Choosing N-representability conditions beyond P, Q and G: 6 electrons in 6 orbitals of cyclopropanone with its C2–C4 bond stretched to 2.10 Å

Cyclopropanone (C₃H₄O, SMILES O=C1CC1, with its heavy atoms numbered from the left), with its C2–C4 bond stretched from 1.46 to 2.10 Å. Bond lengths in Å: O–C2 1.17; C4–H7, C4–H8 1.07. We keep 6 electrons in 6 localized RHF/6-31G* orbitals, and freeze the other 24. Filled in the mean field: 1 = σ(C4–H7), 2 = σ(C4–H8), 3 = p(C2) + p(C4). Empty: 4 = σ*(O–C2–C4), 5 = σ*(C4–H7), 6 = σ*(C4–H8).

H = Σ h_pq E_pq + ½ Σ (pq|rs)(E_pq E_rs − δ_qr E_ps), where E_pq = a_p†a_q + b_p†b_q, and a and b annihilate up and down electrons. Our bounds are for this finite model, defined by these rounded integrals, with h_pq = h_qp, (pq|rs) = (qp|rs) = (rs|pq) and all others zero. Repulsion integrals under 10 were replaced by their mean field. All energies are in millihartree.
h11 = −2910, h22 = −2910, h33 = −2336, h44 = −1531, h55 = −2012, h66 = −2012, h12 = −131, h13 = −22, h14 = −11, h15 = −318, h16 = −51, h23 = −22, h24 = −11, h25 = −51, h26 = −318, h34 = 407, h35 = 4, h36 = 4, h45 = 13, h46 = 13, h56 = −25
(11|11) = 698, (11|22) = 394, (11|33) = 401, (11|44) = 295, (11|55) = 645, (11|66) = 409, (22|22) = 698, (22|33) = 401, (22|44) = 295, (22|55) = 409, (22|66) = 645, (33|33) = 446, (33|44) = 364, (33|55) = 400, (33|66) = 400, (44|44) = 486, (44|55) = 292, (44|66) = 292, (55|55) = 648, (55|66) = 421, (66|66) = 648
(12|12) = 13, (13|13) = 27, (14|14) = 11, (15|15) = 155, (16|16) = 20, (23|23) = 27, (24|24) = 11, (25|25) = 20, (26|26) = 155, (34|34) = 96, (35|35) = 18, (36|36) = 18, (56|56) = 22
(11|12) = 15, (11|25) = 31, (11|26) = 93, (11|34) = −95, (11|35) = 12, (11|36) = −14, (22|12) = 15, (22|15) = 93, (22|16) = 31, (22|34) = −95, (22|35) = −14, (22|36) = 12, (33|15) = 81, (33|26) = 81, (33|34) = −60, (33|56) = −17, (44|15) = 48, (44|26) = 48, (44|34) = 67, (55|12) = 10, (55|25) = 24, (55|26) = 100, (55|34) = −95, (55|35) = 10, (66|12) = 10, (66|15) = 100, (66|16) = 24, (66|34) = −95, (66|36) = 10
(12|15) = 11, (12|16) = 13, (12|25) = 13, (12|26) = 11, (12|56) = 12, (13|14) = −16, (13|23) = 11, (13|34) = −11, (13|35) = 18, (13|45) = −12, (14|35) = −11, (15|26) = 39, (15|34) = −33, (15|56) = −10, (16|25) = 11, (16|56) = 17, (23|24) = −16, (23|34) = −11, (23|36) = 18, (23|46) = −12, (24|36) = −11, (25|56) = 17, (26|34) = −33, (26|56) = −10, (35|45) = −11, (36|46) = −11

How cheaply can we bound the energy E of the lowest singlet to within 1? The variational 2-RDM (two-electron reduced density matrix) lower bound, or bootstrap, is a semidefinite program. Its unknowns are the one- and two-body moments (expectation values), and it minimizes ⟨H⟩ under conditions that the true state meets. The moments that it finds, the minimizer, need not be those of any state. They can be taken real, and averaged over spin rotations. We start with the sum rules ⟨N⟩ = 6, ⟨E_pq N⟩ = 6⟨E_pq⟩ and ⟨S²⟩ = 0, and with ⟨O†O⟩ ≥ 0 for every O that removes two electrons (the P condition), adds two (Q) or moves one (G). At each step we try further conditions, going on to larger ones, up to a limit, if none gains much. We shortlist them by their results, and from that list keep the cheapest that meets the target, or else the cheapest that gains at least three quarters as much as the best.

For orbital 1, say, α1 = a1†a1, β1 = b1†b1, α1′ = 1 − α1, n1 = E11, m1 = 2 − n1, S1 is its spin, and z1, s1 and d1 project on zero, single and double occupation. A configuration lists the number of electrons in each orbital. The upper bound comes from a truncated configuration-interaction (CI) trial state, here multireference CISD (up to two electrons moved from 222000 or 220200), at −9864.17. Its main configurations, with their weights rounded down, are 222000 96.5%, 220200 1.3%, 022020 0.67%, 202002 0.67%, 221100 0.28%, 121110 0.14%. We build several such states with the help of full CI, which is affordable here, and pick one with a small error. Full CI also guides the search, by showing how much is left to gain. Numbers are computed in floating point unless they are called proved. Proved bounds are rounded outwards. Unproved energies and gains can be off by 1 in their last digit, as we round them so that they add up. Working uses the printed numbers, an expectation value given without working uses the unrounded moments, and a 0 may be a small number rounded.

Step 1. P, Q and G give −9867.81, which leaves a gap of 3.64. We show a few of the moments, rounded, in units of 10⁻⁵. We mostly pick ones that differ a lot from the trial state's, or that a test below depends on.
moment | meaning | trial state | minimizer
d5 | σ*(C4–H7) doubly occupied | 699 | 851
d6 | σ*(C4–H8) doubly occupied | 699 | 851
m1m3 | holes in σ(C4–H7) times holes in orbital 3 | 193 | 656
m2m3 | holes in σ(C4–H8) times holes in orbital 3 | 193 | 656
S1·S5 | spin correlation of σ(C4–H7) and σ*(C4–H7) | −96 | −94
E51² | a pair from σ(C4–H7) to σ*(C4–H7) | −16337 | −17806
E32E64 | electrons from σ(C4–H8) to orbital 3 and from σ*(O–C2–C4) to σ*(C4–H8) | 1470 | 1847
Against the trial state, the minimizer changes the terms of H that move no electrons by +5.5. Among the others, it saves most on moving a pair from σ(C4–H7) to σ*(C4–H7) (−2.3), then a pair from σ(C4–H8) to σ*(C4–H8) (−2.3), then a pair from orbital 3 to σ*(O–C2–C4) (−1.4).
With K = n4 + n5 + n6 electrons excited, ⟨K(K − 1)⟩/⟨K⟩ would be 1 for double excitations alone. It is 0.99 in the trial state and 1.34 in the minimizer, whose excitations come in larger bunches.

Erdahl's T1 condition is ⟨O†O + OO†⟩ ≥ 0 for any sum O of products of three annihilators. The three-body terms cancel. T2 is like T1, but for products of a creator followed by two annihilators. The negative eigenvalues of the whole T1 matrix, over spin orbitals, add up to −5035 in those units, with most weight on products of the orbitals 345 (8%), 346 (8%), 135 (7%) and 236 (7%). Those of T2 add up to −24859, led by 3†34 (4%), 4†34 (3%), 1†34 (3%) and 2†34 (3%).

To find the numbered tests, we scan thousands of simple inequalities at the minimizer, and pick a few that it breaks, favouring short ones with a large estimated gain. For contrast, we sometimes add one that it meets.

(1) W = 2 S1·S5 + S4·S5 vanishes unless σ*(C4–H7) has an unpaired electron. If only orbital 1 has one too, W ≥ −3/2, and if only 4 has, W ≥ −¾. If both have, W is ¾ in the quartet and −¾ ± ½√3 in the doublets. So, rounding down, W ≥ −(13/8) s5.
⟨(13/8) s5 + 2 S1·S5 + S4·S5⟩ = (13/8)(120) + 2(−94) + (−74) = −67, which is impossible. The trial state gives 94.

(2) This tests the amplitude for moving two electrons from σ(C4–H8) and σ*(O–C2–C4) to orbital 3 and σ*(C4–H8) with the T2 operators u = b6†a2a6, v = b6†a3a4 and w = b4†a3a6, writing (u,v) for ⟨u†v + vu†⟩.
(u,u) = ⟨α2α6β6′ + α2′α6′β6⟩ = ⟨α6 − α2′α6 + α2′β6 − α6β6⟩ = 911 − 903 + 840 − 851 = −3, which is already impossible
(v,v) = ⟨α3α4β6′ + α3′α4′β6⟩ = ⟨α4 − α3′α4 + α3′β6 − α4β6⟩ = 1878 − 1873 + 189 − 174 = 20
(w,w) = ⟨α3β4′α6 + α3′β4α6′⟩ = ⟨α6 + α3′β4 − α3′α6 − β4α6⟩ = 911 + 1620 − 154 − 174 = 2203
(u,v) = ⟨a2†a6†a4a3⟩ = 3
(u,w) = ⟨−a3†b6†b4a2⟩ = −377
(v,w) = ⟨−a6†b6†b4a4⟩ = −255
For O = 5u + 2v + w, (O,O) = 25(−3) + 4(20) + 2203 + 20(3) + 10(−377) + 4(−255) = −2522, which is impossible. The trial state gives 492.

T2′ extends T2 by letting each of its two squares add its own single annihilators, on any of the same orbitals, to O. Braces limit O to some orbitals. Three sets in braces give the orbitals for each of O's three factors. Doublet or quartet limits O to that spin. We can ask that a few orbitals have a positive reduced density matrix, with only the electron numbers and spins that the other orbitals can complete. Its higher moments are new unknowns, shared with any other condition on those orbitals.
A condition's cost is its number of Lagrange multipliers: one for an equation or inequality, and r(r + 1)/2 for each spin block with r rows, which makes 2034 for P, Q and G. Its least eigenvalue is that of its matrix at the current minimizer, in the moments' units, with a row for each distinct product of operators. Its gain is the rise in the bound when we add it and solve again. A density matrix has a row for each allowed state. Higher moments are chosen to make the least eigenvalue as large as possible, even where kept conditions share them.
To search for good orbitals for a type of condition, we estimate the gains of many choices, solve with up to three of the most promising, and list the best. Other candidates may just take the orbitals of a numbered test. In all we solve with 15 conditions, and list 7.
condition | cost | least eigenvalue | gain
T1 on {2,5,6} | 37 | −45 | 0.17
density matrix of {1,3,5} | 105 | −7.2 | 0.32
density matrix of {1,4,5} | 105 | −5.0 | 0.29
(1) for every choice of orbitals | 120 | – | 0.11
doublet T2 on {2,6}†{2,6}{3,4} | 136 | −152 | 0.46
T2′ on {2,6}†{3,4}{3,4} | 139 | −133 | 0.40
T2 on {4,6}†{2,3}{4,6} | 172 | −96 | 0.43
We keep doublet T2 on {2,6}†{2,6}{3,4}, and the gap falls to 3.18.

Step 2.
moment | meaning | trial state | minimizer
d5 | σ*(C4–H7) doubly occupied | 699 | 845
m2m3 | holes in σ(C4–H8) times holes in orbital 3 | 193 | 750
m3n4 | holes in orbital 3 times electrons in σ*(O–C2–C4) | 6074 | 6780
m3n6 | holes in orbital 3 times electrons in σ*(C4–H8) | 226 | 794
E51² | a pair from σ(C4–H7) to σ*(C4–H7) | −16337 | −17800
⟨K(K − 1)⟩/⟨K⟩ is 1.38, against 0.99 in the trial state.

The negative eigenvalues of T1 add up to −5504, led by 135 (9%), 145 (8%), 345 (7%) and 236 (7%). Those of T2 add up to −25559, led by 2†34 (3%), 3†26 (3%), 3†15 (3%) and 3†34 (3%).

(3) Let T = S4 + S5 + S6, the spin of σ*(O–C2–C4), σ*(C4–H7) and σ*(C4–H8), and X = s4 − s5 − s6. If just 4 is singly occupied, X = 1 and a spin is left over, so T² ≥ ¾. Otherwise X ≤ 0. So T² ≥ ¾X.
⟨T² − ¾X⟩ = ⟨(3/2) s5 + (3/2) s6 + 2 S4·S5 + 2 S4·S6 + 2 S5·S6⟩ = (3/2)(133) + (3/2)(165) + 2(−86) + 2(−108) + 2(−10) = 39, so it holds. The trial state gives 257.

(4) The spin of σ*(C4–H7) can't pair fully with σ(C4–H7) and σ*(O–C2–C4) at once. They have spin j ≤ 1, and its product with a spin ½ is at least −(j + 1)/2. So S5·(S1 + S4) ≥ −s5.
⟨s5 + S1·S5 + S4·S5⟩ = 133 + (−92) + (−86) = −45, which is impossible. The trial state gives 46.

(5) This tests the amplitude for moving two electrons from σ(C4–H7) and σ*(O–C2–C4) to orbital 3 and σ*(C4–H7) with the T2 operators u = b5†a1a5, v = b5†a3a4 and w = b4†a3a5.
(u,u) = ⟨α1α5β5′ + α1′α5′β5⟩ = ⟨α5 − α1′α5 + α1′β5 − α5β5⟩ = 912 − 905 + 843 − 845 = 5
(v,v) = ⟨α3α4β5′ + α3′α4′β5⟩ = ⟨α4 − α3′α4 + α3′β5 − α4β5⟩ = 1840 − 1816 + 201 − 181 = 44
(w,w) = ⟨α3β4′α5 + α3′β4α5′⟩ = ⟨α5 + α3′β4 − α3′α5 − β4α5⟩ = 912 + 1574 − 168 − 181 = 2137
(u,v) = ⟨a1†a5†a4a3⟩ = 11
(u,w) = ⟨−a3†b5†b4a1⟩ = −379
(v,w) = ⟨−a5†b5†b4a4⟩ = −263
For O = 5u + 2v + w, (O,O) = 25(5) + 4(44) + 2137 + 20(11) + 10(−379) + 4(−263) = −2184, which is impossible. The trial state gives 492.

(6) X = α4 + β4 − β3′ takes integer values, so X(X − 1) ≥ 0.
⟨½X(X − 1)⟩ = ⟨β3′ − β3′α4 − β3′β4 + α4β4⟩ = 1843 − 1574 − 1816 + 1531 = −16, which is impossible. The trial state gives 23.4.

We solve with 25 conditions, and list 11.
condition | cost | least eigenvalue | gain
(6) for every choice of orbitals | 30 | – | 0.02
T1 on {3,4,6} | 37 | −67 | 0.18
quartet T2 on {3,4,5}†{1,5}{3,5} | 45 | −64 | 0.31
T2 on {5}†{1,5}{3,4} | 46 | −69 | 0.17
(4) for every choice of orbitals | 60 | – | 0.05
density matrix of {1,3,5} | 105 | −7.3 | 0.30
doublet T2 on {1,2,5,6}†{3,4}{3,4} | 136 | −186 | 0.37
T2 on {4,5}†{1,3}{4,5} | 172 | −82 | 0.40
T2 on {4,6}†{2,3}{4,6} | 172 | −92 | 0.17
T1 on {1,2,5,6} | 220 | −102 | 0.71
T2 on {1,3,4,5}†{5}{1,2,3,5} | 484 | −176 | 0.62
We keep T1 on {1,2,5,6}, and the gap falls to 2.47.

Step 3. The unit is now 10⁻⁴.
moment | meaning | trial state | minimizer
d5 | σ*(C4–H7) doubly occupied | 70 | 81
m3n5 | holes in orbital 3 times electrons in σ*(C4–H7) | 23 | 81
m3n6 | holes in orbital 3 times electrons in σ*(C4–H8) | 23 | 79
S3·S5 | spin correlation of orbital 3 and σ*(C4–H7) | 3 | 6
E51² | a pair from σ(C4–H7) to σ*(C4–H7) | −1634 | −1744
⟨K(K − 1)⟩/⟨K⟩ is 1.37, against 0.99 in the trial state.

The negative eigenvalues of T1 add up to −468, led by 135 (10%), 145 (8%), 346 (8%) and 234 (7%). Those of T2 add up to −2132, led by 3†34 (3%), 6†34 (3%), 4†15 (3%) and 2†34 (3%).

(7) The spin of orbital 3 can couple to σ*(C4–H7) only while that holds one electron, and S3·S5 is −¾ in a singlet and ¼ in a triplet. So S3·S5 ≤ ¼ s5.
⟨¼ s5 − S3·S5⟩ = ¼(16.8) − 5.8 = −1.6, which is impossible. The trial state gives 2.54. Mixing in 1.6/4.14 ≈ 39% of the trial state would repair it, so alone it can close at most that much of the gap.

(8) This tests the amplitude for moving two electrons from σ(C4–H7) and σ*(O–C2–C4) to orbital 3 and σ*(C4–H7) with the T2 operators u = b5†a1a5, v = b5†a3a4, w = b4†a3a5 and x = b6†a2a5.
(u,u) = ⟨α1α5β5′ + α1′α5′β5⟩ = ⟨α5 − α1′α5 + α1′β5 − α5β5⟩ = 90 − 88 + 81 − 81 = 2
(v,v) = ⟨α3α4β5′ + α3′α4′β5⟩ = ⟨α4 − α3′α4 + α3′β5 − α4β5⟩ = 185 − 182 + 22 − 20 = 5
(w,w) = ⟨α3β4′α5 + α3′β4α5′⟩ = ⟨α5 + α3′β4 − α3′α5 − β4α5⟩ = 90 + 157 − 18 − 20 = 209
(x,x) = ⟨α2α5β6′ + α2′α5′β6⟩ = ⟨α5 − α2′α5 + α2′β6 − α5β6⟩ = 90 − 8 + 79 − 12 = 149
(u,v) = ⟨a1†a5†a4a3⟩ = 2
(u,w) = ⟨−a3†b5†b4a1⟩ = −36
(u,x) = ⟨−a1†b6†b5a2⟩ = 19
(v,w) = ⟨−a5†b5†b4a4⟩ = −28
(v,x) = 0
(w,x) = ⟨−a3†b6†b4a2⟩ = −26
For O = 10u + 3v + 2w − x, (O,O) = 100(2) + 9(5) + 4(209) + 149 + 60(2) + 40(−36) − 20(19) + 12(−28) − 6(0) − 4(−26) = −702, which is impossible. The trial state gives 150. So alone it can close at most 702/852 ≈ 82% of the gap.

We solve with 15 conditions, and list 9.
condition | cost | least eigenvalue | gain
(7) alone | 1 | – | 0.01
(8) alone | 1 | – | 0.39
density matrix of {3,5} | 15 | −0.88 | 0.01
density matrix of {1,3,5} | 105 | −0.70 | 0.20
T1 on {1,3,4,5} | 220 | −14 | 0.60
density matrices of {1,3,5}, {2,3,6} and {3,5,6} | 315 | −1.4 | 0.42
quartet T2 on {1,3,4,5,6}†{1,4,5}{3,4,5} | 465 | −15 | 0.62
T2′ on {3,4,5}†{1,3}{1,5} | 480 | −20 | 0.37
T2 on {1,3,4,5}†{5}{1,2,3,5} | 484 | −12 | 0.36
We keep T1 on {1,3,4,5}, and the gap falls to 1.87.

Step 4.
moment | meaning | trial state | minimizer
m3n6 | holes in orbital 3 times electrons in σ*(C4–H8) | 23 | 90
n4n6 | electrons in σ*(O–C2–C4) times electrons in σ*(C4–H8) | 19 | 80
E51² | a pair from σ(C4–H7) to σ*(C4–H7) | −1634 | −1707
E62² | a pair from σ(C4–H8) to σ*(C4–H8) | −1634 | −1713
E64² | a pair from σ*(O–C2–C4) to σ*(C4–H8) | 31 | 67
Against the trial state, the minimizer changes the terms of H that move no electrons by +3.79. Among the others, it saves most on moving a pair from σ(C4–H8) to σ*(C4–H8) (−1.23), then a pair from σ(C4–H7) to σ*(C4–H7) (−1.14), then a pair from orbital 3 to σ*(O–C2–C4) (−0.54).
⟨K(K − 1)⟩/⟨K⟩ is 1.34, against 0.99 in the trial state.

The negative eigenvalues of T1 add up to −376, led by 236 (10%), 145 (8%), 135 (7%) and 234 (7%). Those of T2 add up to −1648, led by 4†26 (4%), 3†26 (4%), 6†34 (4%) and 2†34 (3%).

(9) This tests the amplitude for moving a pair from σ*(O–C2–C4) to σ*(C4–H8) with the T2 operators u = b4†a2a6, v = b4†a3a4, w = b5†a3a5 and x = b6†a2a4.
(u,u) = ⟨α2β4′α6 + α2′β4α6′⟩ = ⟨α6 + α2′β4 − α2′α6 − β4α6⟩ = 2
(v,v) = ⟨α3α4β4′ + α3′α4′β4⟩ = ⟨α4 − α3′α4 + α3′β4 − α4β4⟩ = 7
(w,w) = ⟨α3α5β5′ + α3′α5′β5⟩ = ⟨α5 − α3′α5 + α3′β5 − α5β5⟩ = 15
(x,x) = ⟨α2α4β6′ + α2′α4′β6⟩ = ⟨α4 − α2′α4 + α2′β6 − α4β6⟩ = 216
(u,v) = ⟨a2†a6†a4a3⟩ = −1
(u,w) = 0
(u,x) = ⟨−a6†b6†b4a4⟩ = −33
(v,w) = ⟨−a4†b5†b4a5⟩ = −7
(v,x) = ⟨−a3†b6†b4a2⟩ = −27
(w,x) = 0
For O = 4u + 3v + w + x, (O,O) = 16(2) + 9(7) + 15 + 216 + 24(−1) + 8(0) + 8(−33) + 6(−7) + 6(−27) + 2(0) = −166, which is impossible. The trial state gives 68. So alone it can close at most 166/234 ≈ 71% of the gap.

A triangle inequality says that the probabilities of an occupation pattern on three spin orbitals and of its opposite have a nonnegative sum.
We solve with 24 conditions, and list 12.
condition | cost | least eigenvalue | gain
(9) alone | 1 | – | 0.16
(9) with any coefficients | 10 | −6.5 | 0.17
density matrix of {2,4,6} | 105 | −0.58 | 0.13
T2 on {3,4,6}†{2}{2,4,6} | 141 | −4.4 | 0.06
density matrices of {2,3,4}, {2,3,6} and {2,4,6} | 315 | −0.82 | 0.19
doublet T2 on {2,3,4,6}†{6}{2,3,4,6} | 406 | −9.2 | 0.14
all triangle inequalities | 440 | 0.19 | 0.00
quartet T2 on {1,2,4,5,6}†{2,4,6}{3,4,6} | 465 | −9.5 | 0.28
quartet T2 on {1,3,4,5,6}†{1,4,5}{3,4,5} | 465 | −4.8 | 0.07
T1 on {2,3,4}{2,5,6}{3,4,6} | 583 | −13 | 0.37
T1 on {1,2,3,5,6} | 875 | −14 | 0.51
quartet T2 on {1,3,4,5,6}†{1,3,4,6}{2,3,4,6} | 1275 | −11 | 0.49
The last addition has cut the gain of quartet T2 on {1,3,4,5,6}†{1,4,5}{3,4,5} from 0.62 to 0.07. We keep T1 on {1,2,3,5,6}, and the gap falls to 1.36.

Step 5. The unit is now 10⁻⁵.
moment | meaning | trial state | minimizer
z1 | σ(C4–H7) empty | 690 | 741
m2m3 | holes in σ(C4–H8) times holes in orbital 3 | 193 | 618
m3n6 | holes in orbital 3 times electrons in σ*(C4–H8) | 226 | 684
E51² | a pair from σ(C4–H7) to σ*(C4–H7) | −16337 | −16923
E63E24 | electrons from orbital 3 to σ*(C4–H8) and from σ*(O–C2–C4) to σ(C4–H8) | −16 | 113
⟨K(K − 1)⟩/⟨K⟩ is 1.21, against 0.99 in the trial state.

The negative eigenvalues of T1 add up to −1919, led by 234 (11%), 346 (9%), 236 (8%) and 134 (7%). Those of T2 add up to −8526, led by 2†34 (4%), 6†34 (4%), 4†26 (4%) and 4†34 (4%).

(10) This tests the amplitude for moving two electrons from orbital 3 and σ*(O–C2–C4) to σ(C4–H8) and σ*(C4–H8) with the T2 operators u = b1†a1a3, v = b2†a2a3, w = b4†a2a6 and x = b4†a3a4.
(u,u) = ⟨α1β1′α3 + α1′β1α3′⟩ = ⟨β1′ − α1′β1′ + α1′α3′ − β1′α3′⟩ = 867 − 741 + 84 − 149 = 61
(v,v) = ⟨α2β2′α3 + α2′β2α3′⟩ = ⟨β2′ − α2′β2′ + α2′α3′ − β2′α3′⟩ = 867 − 736 + 121 − 188 = 64
(w,w) = ⟨α2β4′α6 + α2′β4α6′⟩ = ⟨α6 + α2′β4 − α2′α6 − β4α6⟩ = 881 + 157 − 827 − 176 = 35
(x,x) = ⟨α3α4β4′ + α3′α4′β4⟩ = ⟨α4 − α3′α4 + α3′β4 − α4β4⟩ = 1761 − 1725 + 1484 − 1449 = 71
(u,v) = ⟨−a1†b2†b1a2⟩ = −56
(u,w) = 0
(u,x) = ⟨a1†b4†b1a4⟩ = −37
(v,w) = ⟨−a6†b2†b4a3⟩ = −62
(v,x) = ⟨a2†b4†b2a4⟩ = −36
(w,x) = ⟨a2†a6†a4a3⟩ = 6
For O = 2u + 2v + w + x, (O,O) = 4(61) + 4(64) + 35 + 71 + 8(−56) + 4(0) + 4(−37) + 4(−62) + 4(−36) + 2(6) = −370, which is impossible. The trial state gives 155.

We solve with 15 conditions, and list 9.
condition | cost | least eigenvalue | gain
(10) with any coefficients | 10 | −42 | 0.05
T1 on {2,3,4,6} | 220 | −69 | 0.10
T2 on {2,4,6}†{2,3}{4,6} | 378 | −60 | 0.04
density matrices of {1,2,4}, {2,3,4}, {3,4,6} and {3,5,6} | 420 | −4.3 | 0.14
T2′ on {2,3,4,5,6}†{3,4}{4,6} | 1155 | −59 | 0.09
quartet T2 on {1,3,4,5,6}†{2,4,5,6}{3,4,5,6} | 1275 | −78 | 0.21
density matrices of {2,3,4,6} and {3,4,5,6} | 1720 | −3.9 | 0.41
all of T1 | 2695 | −106 | 0.45
T2 on {1,2,3,4,5,6}†{4,6}{2,3,4,6} | 3093 | −101 | 0.15
We keep the density matrices of {2,3,4,6} and {3,4,5,6}, and the gap falls to 0.95.

These five additions cost 3171, and meet the target. Leaving out each addition in turn would lose 0.00, 0.00, 0.42, 0.28 and 0.41. So T1 on {1,2,5,6}, the costliest that the target can spare, could now be dropped, which would save 220 and leave a gap of 0.95. For comparison, P, Q and G would leave 0.91 with all of T1 at a cost of 2695, or 0.50 with all of T2′ at a cost of 30201.

For the conditions that we kept, the Lagrange multipliers write H as a constant plus terms with nonnegative expectation values (a sum-of-squares certificate, too long to print). Rounding them and the trial state, checking in exact arithmetic and rounding the result outwards proves −9865.12 ≤ E ≤ −9864.16.
Evaluating the certificate in the trial state shows where the remaining gap is, rounded so as to add up: 0.06 in P, 0.04 in Q, 0.54 in G, 0.08 in T1 on {1,3,4,5}, 0.12 in T1 on {1,2,3,5,6} and 0.11 in the density matrices of {2,3,4,6} and {3,4,5,6}. The other conditions have under 0.01 each. Full CI gives −9864.64, so 0.47 of the gap is the trial state's own error.